NO¹⁴⁺ at a bond length of 0.4: bounding the mean inverse distance from the nucleus of charge 7 from both sides by a moment bootstrap

An electron moves around two fixed nuclei on the z axis: A, of charge 8, at z = −0.2, and B, of charge 7, at z = 0.2. Its distances are a from A and b from B. E is the ground-state energy. In atomic units, without the constant Coulomb energy between A and B,
  H = −∇²/2 + V, with V = −8/a − 7/b.
Take it as known from a trial state that E ≤ −51.925. The trial state's other means are not bounds, however. The task is to bound the mean inverse distance from the nucleus of charge 7 in the exact state, without a basis set.

The configurations are |a − b| ≤ 0.4 ≤ a + b. Let c = (a² + b² − 0.16)/(2ab), the cosine of the angle between the directions to A and B. The lowest state is unique and has no nodes, so it is a function of a and b. With Δ = ∇²,
  |∇a|² = 1, |∇b|² = 1, ∇a·∇b = c, Δa = 2/a, Δb = 2/b.
The quantity to bound is the mean of O = 1/b. In the trial state, which comes from a large variational calculation, this mean is about 4.0 (computed).

Let ψ be the lowest state, ⟨X⟩ the mean of X with weight |ψ|², and g = ∇ ln ψ. For any function f, ⟨f(H − E)⟩ = 0, which after integrating by parts reads
  ⟨f|g|²/2 + f(V − E) − Δf/4⟩ = 0.
For any vector field Y, integrating by parts gives
  ⟨Y·g + div Y/2⟩ = 0,
where div(h∇v) = ∇h·∇v + hΔv. Here Y and ∇f must stay bounded near the charges, have no jumps, and grow at most like a power, so that no boundary term is left. The bootstrap keeps a few of these identities, forgets that they come from a wave function, and allows any probability distribution of the configuration and of g that satisfies them. The bound is the most extreme mean of any allowed distribution. An identity that this distribution already satisfies can't improve it alone. One that it violates may not either, if other distributions tie with it. To prove a bound, add the identities with multipliers, so that f and Y become sums. Completing the square in g gives
  ⟨f(V − E) − Δf/4 + div Y/2 − |Y|²/(2f)⟩ ≤ 0, provided that f ≥ 0.
As f ≥ 0, this stays true with E raised to −51.925. Call the function in these brackets U. Then if O + U ≥ C everywhere, ⟨O⟩ ≥ C, and if O − U ≤ C everywhere, ⟨O⟩ ≤ C. “Proved” means that this was verified rigorously for all configurations by Bernstein subdivision. Proved bounds are rounded outwards. Limits are for ε → 0⁺, and a vanishing probability can still add to a mean that is large there. The distributions are rounded, so they meet even the kept identities only to within about 3% of their terms.

Each round scans a list of 27 simple identities (28 for the upper bound) for single additions, taking each f with its matching Y. It also looks for groups, by adding all the identities up to some degree and, if they gain, dropping the least useful in turn. It sets aside additions that gain too little, are numerically doubtful, or would bring more than 6 new identities or 14 in all. Of the rest it keeps the one with the largest estimate of ln(old gap/new gap)/(n + 1), even if another has a better bound. Here n is the number of identities added, and the gap is to the trial state's mean of O. Any other additions shown are picked afterwards, and only if their bounds are worse and don't nearly tie. The tests on the distributions also come afterwards, and play no part in the choice.

First the lower bound. Start with (1), (2) and (3):
  (1) f = 1: ⟨|g|²⟩/2 − 8⟨1/a⟩ − 7⟨1/b⟩ − E = 0.
  (2) Y = ∇a: ⟨∇a·g⟩ + ⟨1/a⟩ = 0.
  (3) Y = ∇b: ⟨∇b·g⟩ + ⟨1/b⟩ = 0.
With f = 0.142 and Y = 1.14∇a, ⟨O⟩ ≥ 2.79 is proved.
The allowed distribution with the smallest ⟨O⟩ is about this one (computed), which no wave function has:
  probability 0.674 at a = 0.2, b = 0.6 (on the axis, on the side of A), with g = −8.03∇a
  probability 0.23 at a = 0.1, b = 0.3 (between A and B, on the side of A), with g = −8.03∇a
  probability 0.096 at a = 0.3, b = 0.1 (between A and B, on the side of B), with g = −8.03∇a
  probability 2ε at a = ε, b = 0.4 + ε (at A), with g = −8.03∇a

Round 1. Some of the candidate identities, tested on this distribution with E = −51.925:
  (4) f = b: ⟨b|g|²⟩/2 − ⟨1/b⟩/2 − 7 − 8⟨b/a⟩ − E⟨b⟩ = 0.
    Here the left side is 15.6 − 1.4 − 7.0 − 28.4 + 25.1 ≈ 3.9.
  (5) Y = b∇a: ⟨b∇a·g⟩ + ⟨b/a⟩ + ⟨c⟩/2 = 0.
    Here the left side is −3.88 + 3.54 + 0.17 ≈ −0.17.
  (6) Y = a∇a: ⟨a∇a·g⟩ + 3/2 = 0.
    Here the left side is −1.50 + 1.50 ≈ 0.00.
  (7) f = b²: ⟨b²|g|²⟩/2 − 3/2 − 8⟨b²/a⟩ − 7⟨b⟩ − E⟨b²⟩ = 0.
    Here the left side is 8.5 − 1.5 − 13.9 − 3.4 + 13.7 ≈ 3.4.
  (8) Y = b²∇a: ⟨b²∇a·g⟩ + ⟨b²/a⟩ + ⟨bc⟩ = 0.
    Here the left side is −2.12 + 1.74 + 0.33 ≈ −0.05.
  (9) Y = b²∇b: ⟨b²∇b·g⟩ + 2⟨b⟩ = 0.
    Here the left side is −1.77 + 0.97 ≈ −0.80.
  (10) Y = b∇b: ⟨b∇b·g⟩ + 3/2 = 0.
    Here the left side is −2.62 + 1.50 ≈ −1.12.
  (11) f = a²: ⟨a²|g|²⟩/2 − 3/2 − 7⟨a²/b⟩ − 8⟨a⟩ − E⟨a²⟩ = 0.
    Here the left side is 1.22 − 1.50 − 0.97 − 1.49 + 1.97 ≈ −0.77.
  (12) Y = a²∇a: ⟨a²∇a·g⟩ + 2⟨a⟩ = 0.
    Here the left side is −0.304 + 0.373 ≈ 0.069.
  (13) Y = a²∇b: ⟨a²∇b·g⟩ + ⟨a²/b⟩ + ⟨ac⟩ = 0.
    Here the left side is −0.129 + 0.139 + 0.083 ≈ 0.093.
  (14) f = a: ⟨a|g|²⟩/2 − ⟨1/a⟩/2 − 8 − 7⟨a/b⟩ − E⟨a⟩ = 0.
    Here the left side is 6.02 − 4.00 − 8.00 − 4.13 + 9.69 ≈ −0.42.
  (15) Y = a∇b: ⟨a∇b·g⟩ + ⟨a/b⟩ + ⟨c⟩/2 = 0.
    Here the left side is −0.666 + 0.589 + 0.174 ≈ 0.097.
Adding identities to those kept so far would give (computed):
  (4), (5) and (6): ⟨O⟩ ≥ 3.26
  (7), (8) and (9): ⟨O⟩ ≥ 2.87
  (4), (5) and (10): ⟨O⟩ ≥ 2.89
  (11), (12) and (13): no gain (meaning under about 1% of what is left to gain)
  (6), (14) and (15): no gain
Keep (4), (5) and (6). Leaving one of them out would give, for example (computed):
  (4) and (5) alone: ⟨O⟩ ≥ 2.88
  (4) and (6) alone: no gain
With f = 0.136 + 0.58b and Y = (0.55 − 0.2a + 6b)∇a + 0.55∇b, ⟨O⟩ ≥ 3.23 is proved.
One more round was tried, but did not end in a better proved bound.

Now the upper bound. Start with (1), (2) and (3).
With f = 0.085 and Y = 0.7∇a + 1.6∇b, ⟨O⟩ ≤ 27 is proved.

Round 1. Adding identities to those kept so far would give (computed):
  (6), (14) and (15): ⟨O⟩ ≤ 8.3
  (11), (12) and (13): ⟨O⟩ ≤ 9.5
  (10), (14) and (15): ⟨O⟩ ≤ 7.4
  (4), (5) and (10): ⟨O⟩ ≤ 10.1
Keep (10), (14) and (15). Leaving one of them out would give, for example (computed):
  (14) and (15) alone: ⟨O⟩ ≤ 9.6
  (10) and (14) alone: ⟨O⟩ ≤ 18.3
With f = 0.008 + 0.65a and Y = 0.56∇a + (0.1 + 7a − 0.4b)∇b, ⟨O⟩ ≤ 7.6 is proved.

Round 2. Adding identities to those kept so far would give (computed):
  (6): ⟨O⟩ ≤ 7.0
  (4) and (5): ⟨O⟩ ≤ 6.3
  (11), (12) and (13): ⟨O⟩ ≤ 5.6
  (5): ⟨O⟩ ≤ 6.7
Keep (11), (12) and (13). Leaving one of them out would give, for example (computed):
  (11) and (13) alone: ⟨O⟩ ≤ 5.9
  (11) and (12) alone: ⟨O⟩ ≤ 7.3
With f = 0.225 − 0.37a + 3.8a² and Y = (1.62 + 5a²)∇a + (0.64 − 0.3a − 0.9b + 33a²)∇b, ⟨O⟩ ≤ 5.69 is proved.
The allowed distribution with the largest ⟨O⟩ is about this one (computed), which no wave function has:
  probability 0.556 at a = 0.135, b = 0.362 (on the side of A), with g = −7∇a − 3.58∇b
  probability 0.43 at a = 0.397, b = 0.228 (on the side of B), with g = −3.56∇a − 8.15∇b
  probability 0.009 at a = 0.396, b = 0.004 (between A and B, on the side of B), with g = −3.56∇a − 8.44∇b
  probability 0.005 at a = 1, b = 0.6 (on the axis, on the side of B), with g = −1.8∇a − 8.97∇b
  probability 0.91ε at a = ε, b = 0.4 + ε (at A), with g = −7.2∇a − 1.2∇b

Round 3. Some of the candidate identities, tested on this distribution with E = −51.925:
  (16) f = ab: ⟨ab|g|²⟩/2 − ⟨a/b⟩/2 − ⟨b/a⟩/2 − 7⟨a⟩ − 8⟨b⟩ − ⟨c⟩/2 − E⟨ab⟩ = 0.
    Here the left side is 2.79 − 0.93 − 1.05 − 1.78 − 2.42 − 0.03 + 3.59 ≈ 0.17.
  (17) Y = ab∇a: ⟨ab∇a·g⟩ + 3⟨b⟩/2 + ⟨ac⟩/2 = 0.
    Here the left side is −0.437 + 0.454 + 0.020 ≈ 0.037.
  (18) Y = ab∇b: ⟨ab∇b·g⟩ + 3⟨a⟩/2 + ⟨bc⟩/2 = 0.
    Here the left side is −0.464 + 0.382 + 0.004 ≈ −0.078.
  (5) as above.
    Here the left side is −1.93 + 2.10 + 0.03 ≈ 0.20.
  (7) as above.
    Here the left side is 3.22 − 1.50 − 5.95 − 2.12 + 5.04 ≈ −1.31.
  (8) as above.
    Here the left side is −0.630 + 0.743 + 0.008 ≈ 0.121.
  (9) as above.
    Here the left side is −0.428 + 0.605 ≈ 0.177.
Adding identities to those kept so far would give (computed):
  (16), (17) and (18): ⟨O⟩ ≤ 4.78
  (5): ⟨O⟩ ≤ 5.56
  (7), (8) and (9): ⟨O⟩ ≤ 5.59
Keep (16), (17) and (18). Leaving one of them out would give, for example (computed):
  (16) and (17) alone: ⟨O⟩ ≤ 5.59
With f = 0.2758 + 0.645a + 2.06a² − 2ab and Y = (2.13 + 2a² − 0.4ab)∇a + (0.58 + 8a − 0.22b + 18a² − 20ab)∇b, ⟨O⟩ ≤ 4.8 is proved.
One more round was tried, but did not end in a better proved bound.

Together, 3.23 ≤ ⟨O⟩ ≤ 4.8.